Five particles of charge −1 and four of charge 1 in a parabolic dot, at coupling 0.17

In the 3D continuum and in oscillator units, H = Σ (pᵢ² + rᵢ²)/2 + 0.17Σ qᵢqⱼ/rᵢⱼ, with each pair counted once, q = −1 for five particles and q = 1 for four, and no exchange symmetry imposed. Bound the lowest energy E.

Final and intermediate bounds are rounded outwards (lower ones down, upper ones up). Gaps come from the printed numbers.

1. Hall and Post's identity. Σ pᵢ² = ((Σ pᵢ)² + Σ (pᵢ − pⱼ)²)/9, and the same holds for positions. A pair has r = rᵢⱼ, −i∇ = (pᵢ − pⱼ)/2 and g = (9/2)qᵢqⱼ times the coupling. H is the centre of mass, at 3/2, plus 2/9 of a sum over pairs of h = −∇² + r²/4 + g/r, with g = 0.765 for ten −− pairs, 0.765 for six ++ pairs and −0.765 for 20 +− pairs. Replacing each h by its lowest level bounds E from below. That is an s level, so only s levels count here. At g = 0 the first two are 3/2 and 7/2. In the first, ⟨1/r⟩ = √(2/π), which is between 0.79788 and 0.79789, ⟨r⟩ is twice that, and 1/r has the variance 1 − 2/π < 0.3634.

2. Shared kinetic energy and Bazley. An attraction can take a share t of the kinetic energy, which makes a hydrogen atom at −g²/(4t) and leaves an oscillator scaled by √(1 − t). By Cauchy–Schwarz, a repulsion lifts the lowest level by at least g/⟨r⟩, up to the next s level (Bazley).
g = 0.765: h ≥ 1.5 + min(0.765/(2·0.79789), 2) ≥ 1.9793
g = −0.765: h ≥ 1.5·√0.6 − 0.765²/(4·0.4) ≥ 0.7961
So E ≥ 3/2 + (32/9)·1.9793 + (40/9)·0.7961 ≥ 12.075.

3. Temple's inequality. In the ground state at g = 0, h has the mean 3/2 + g√(2/π) and the variance g²(1 − 2/π). If the mean is below the second s level, the lowest is at least mean − variance/(second − mean). A repulsion only raises levels, and for an attraction, Weyl's inequality bounds the second s level by the oscillator's second plus the atom's first.
g = 0.765: the second s level is at least 3.5, and the mean is between 2.1103 and 2.1104, so h ≥ 2.1103 − 0.3634·0.765²/(3.5 − 2.1104) ≥ 1.9572, and step 2's value stays.
g = −0.765: the second s level is at least 3.5·√0.73 − 0.765²/(4·0.27) ≥ 2.448, and the mean is between 0.8896 and 0.8897, so h ≥ 0.8896 − 0.3634·0.765²/(2.448 − 0.8897) ≥ 0.7531, and step 2's value stays.
So Temple's inequality gains nothing here.

4. A squeezed Gaussian. Any state's mean energy bounds E from above. Take the ground state without charges, and multiply the variance of each relative (Jacobi) mode by some u, which makes its energy 0.75(u + 1/u). A pair whose variance is multiplied by s has ⟨1/r⟩ = √(2/π)/√s. A like pair has its group's factor. The variance of a +− pair comes from each particle's offset from its group's centre, with the share (n − 1)/(2n) for a group of n, and the rest from the centres' separation. Take u = 1 for the four modes within the negative charges, 0.97 for the three modes within the positive charges and 0.8 for the motion of one sign against the other. A +− pair's variance is then multiplied by 0.4 + (3/8)·0.97 + 0.225·0.8 = 0.94375.
The relative oscillators give 0.75·(4·(1 + 1) + 3·(0.97 + 1/0.97) + 0.8 + 1/0.8) ≤ 12.0396, and the charges 0.17·√(2/π)·(10 + 6/√0.97 − 20/√0.94375) ≤ −0.6097. So E ≤ 3/2 + 12.0396 − 0.6097 ≤ 12.930.

Result: 12.075 ≤ E ≤ 12.930. The gap is 31.5% of the attraction in the free ground state, 20·0.17·√(2/π) ≈ 2.71. So the charges lower the energy from 27/2.

Second case. H = Σ (pᵢ² + rᵢ²)/2 + 0.22Σ qᵢqⱼ/rᵢⱼ, with each pair counted once, q = −1 for five particles and q = 1 for four, and no exchange symmetry imposed.

1. Hall and Post's identity. H is the centre of mass, at 3/2, plus 2/9 of a sum over pairs of h = −∇² + r²/4 + g/r, with g = 0.99 for ten −− pairs, 0.99 for six ++ pairs and −0.99 for 20 +− pairs.

2. Shared kinetic energy and Bazley.
g = 0.99: h ≥ 1.5 + min(0.99/(2·0.79789), 2) ≥ 2.1203
g = −0.99: h ≥ 1.5·√0.5 − 0.99²/(4·0.5) ≥ 0.5706
So E ≥ 3/2 + (32/9)·2.1203 + (40/9)·0.5706 ≥ 11.574.

3. Temple's inequality.
g = 0.99: the second s level is at least 3.5, and the mean is between 2.2899 and 2.2900, so h ≥ 2.2899 − 0.3634·0.99²/(3.5 − 2.2900) ≥ 1.9955, and step 2's value stays.
g = −0.99: the second s level is at least 3.5·√0.66 − 0.99²/(4·0.34) ≥ 2.122, and the mean is between 0.7100 and 0.7101, so h ≥ 0.7100 − 0.3634·0.99²/(2.122 − 0.7101) ≥ 0.4577, and step 2's value stays.
So Temple's inequality gains nothing here.

4. A squeezed Gaussian. Take u = 1 for the four modes within the negative charges, 0.97 for the three modes within the positive charges and 0.8 for the motion of one sign against the other. A +− pair's variance is then multiplied by 0.4 + (3/8)·0.97 + 0.225·0.8 = 0.94375.
The relative oscillators give 0.75·(4·(1 + 1) + 3·(0.97 + 1/0.97) + 0.8 + 1/0.8) ≤ 12.0396, and the charges 0.22·√(2/π)·(10 + 6/√0.97 − 20/√0.94375) ≤ −0.7890. So E ≤ 3/2 + 12.0396 − 0.7890 ≤ 12.751.

Result: 11.574 ≤ E ≤ 12.751. The gap is 33.5% of the attraction in the free ground state, 20·0.22·√(2/π) ≈ 3.51. So the charges lower the energy from 27/2.

Third case. H = Σ (pᵢ² + rᵢ²)/2 + 0.31Σ qᵢqⱼ/rᵢⱼ, with each pair counted once, q = −1 for five particles and q = 1 for four, and no exchange symmetry imposed.

1. Hall and Post's identity. H is the centre of mass, at 3/2, plus 2/9 of a sum over pairs of h = −∇² + r²/4 + g/r, with g = 1.395 for ten −− pairs, 1.395 for six ++ pairs and −1.395 for 20 +− pairs.

2. Shared kinetic energy and Bazley.
g = 1.395: h ≥ 1.5 + min(1.395/(2·0.79789), 2) ≥ 2.3741
g = −1.395: h ≥ 1.5·√0.4 − 1.395²/(4·0.6) ≥ 0.1378
So E ≥ 3/2 + (32/9)·2.3741 + (40/9)·0.1378 ≥ 10.553.

3. Temple's inequality.
g = 1.395: the second s level is at least 3.5, and the mean is between 2.6130 and 2.6131, so h ≥ 2.6130 − 0.3634·1.395²/(3.5 − 2.6131) ≥ 1.8156, and step 2's value stays.
g = −1.395: the second s level is at least 3.5·√0.55 − 1.395²/(4·0.45) ≥ 1.514, and the mean is between 0.3869 and 0.3870, so h ≥ 0.3869 − 0.3634·1.395²/(1.514 − 0.3870) ≥ −0.2406, and step 2's value stays.
So Temple's inequality gains nothing here.

4. A squeezed Gaussian. Take u = 1.02 for the four modes within the negative charges, 0.95 for the three modes within the positive charges and 0.7 for the motion of one sign against the other. A +− pair's variance is then multiplied by 0.4·1.02 + (3/8)·0.95 + 0.225·0.7 = 0.92175.
The relative oscillators give 0.75·(4·(1.02 + 1/1.02) + 3·(0.95 + 1/0.95) + 0.7 + 1/0.7) ≤ 12.1036, and the charges 0.31·√(2/π)·(10/√1.02 + 6/√0.95 − 20/√0.92175) ≤ −1.1808. So E ≤ 3/2 + 12.1036 − 1.1808 ≤ 12.423.

Result: 10.553 ≤ E ≤ 12.423. The gap is 37.8% of the attraction in the free ground state, 20·0.31·√(2/π) ≈ 4.95. So the charges lower the energy from 27/2.